Smearing bounds for an electron gas in two bands

Point charges Z fill space on a rigid background of charge density −3/(4πr_s³), with Coulomb forces, in Hartree units. We bound the ground-state energy per particle, ε, at r_s = 0.15, 1.5, 8 and 80.

Species | Fixed share | Z | Mass | Statistics
A | 0.2 | 1 | 1 | Fermi, six flavours
B | 0.8 | 1 | 5 | Fermi, four flavours

Bounds are rounded outwards (lower ones down, upper ones up), and each species' trial energy is rounded up. Gaps come from the printed numbers.

Following Lieb and Narnhofer, smear each charge over a radius R, with a share Q(y) of it within yR. By Newton's theorem that lowers the repulsion, and with the self-energies Z²α/R added the electrostatic energy is positive. Here α = (1 + ∫₀¹Q²/y² dy)/2. The background costs ZβR²/(2r_s³) more, with β = ∫₀¹y² dQ. The best R = r_s∛(Zα/β) bounds the potential energy by −cZ^(5/3)/r_s, where c = (3/2)∛(α²β).

(a) The density ∝ y²(1 + 3y)(1 − y) has Q = (21/11)y⁵ + (35/11)y⁶ − (45/11)y⁷, so Q²/y² = (441/121)y⁸ + (1470/121)y⁹ − (665/121)y¹⁰ − (3150/121)y¹¹ + (2025/121)y¹². Then 2α = 1 + 49/121 + 147/121 − 665/1331 − 525/242 + 2025/1573 = 42847/34606, and β = 15/11 + 105/44 − 35/11 = 25/44. So ∛(α/β) = 1.029 and c ≤ 0.9025.

(b) The density ∝ y²(1 − y) has Q = 6y⁵ − 5y⁶, so Q²/y² = 36y⁸ − 60y⁹ + 25y¹⁰. Then 2α = 1 + 4 − 6 + 25/11 = 14/11, and β = 30/7 − 15/4 = 15/28. So ∛(α/β) = 1.059 and c ≤ 0.9014.

(c) The density ∝ (1 − y²)³ has Q = (105/16)y³ − (189/16)y⁵ + (135/16)y⁷ − (35/16)y⁹, so Q²/y² = (11025/256)y⁴ − (19845/128)y⁶ + (64071/256)y⁸ − (14595/64)y¹⁰ + (31455/256)y¹² − (4725/128)y¹⁴ + (1225/256)y¹⁶. Then 2α = 1 + 2205/256 − 2835/128 + 7119/256 − 14595/704 + 31455/3328 − 315/128 + 1225/4352 = 4410/2431, and β = 63/16 − 135/16 + 105/16 − 315/176 = 3/11. So ∛(α/β) = 1.493 and c ≤ 0.9115.

The uniform ball has α = β = 3/5 and c = 9/10, the best of these. Ideal Fermi seas bound the kinetic energy by (0.2 × 0.18167 + 0.8 × 0.11997)/r_s² = 0.13231/r_s². From above, fermions take the best of a Fermi sea, a polarized one and a polarized determinant of Gaussians on a bcc lattice. The species are either mixed but independent, or apart in neutral domains, and the table has each one's energy per particle.

r_s | 0.15 | 1.5 | 8 | 80
ε ≥, (a) | −0.137 | −0.5429 | −0.1108 | −0.01127
ε ≥, (b) | −0.129 | −0.5422 | −0.1107 | −0.01125
ε ≥, (c) | −0.197 | −0.5489 | −0.1119 | −0.01138
ε ≥, uniform balls | −0.120 | −0.5412 | −0.1105 | −0.01123
A mixed | 6.836 (sea) | −0.0431 (sea) | −0.0359 (crystal) | −0.00561 (crystal)
B mixed | 3.082 (sea) | −0.2284 (crystal) | −0.0774 (crystal) | −0.00955 (crystal)
ε ≤, mixed | 3.833 | −0.1913 | −0.0691 | −0.00876
A apart | 21.492 (sea) | 0.0244 (sea) | −0.0457 (crystal) | −0.00909 (crystal)
B apart | 3.764 (sea) | −0.2309 (crystal) | −0.0823 (crystal) | −0.01026 (crystal)
ε ≤, apart | 7.310 | −0.1798 | −0.0749 | −0.01002
best gap/(0.9/r_s) | 66% | 58% | 32% | 11%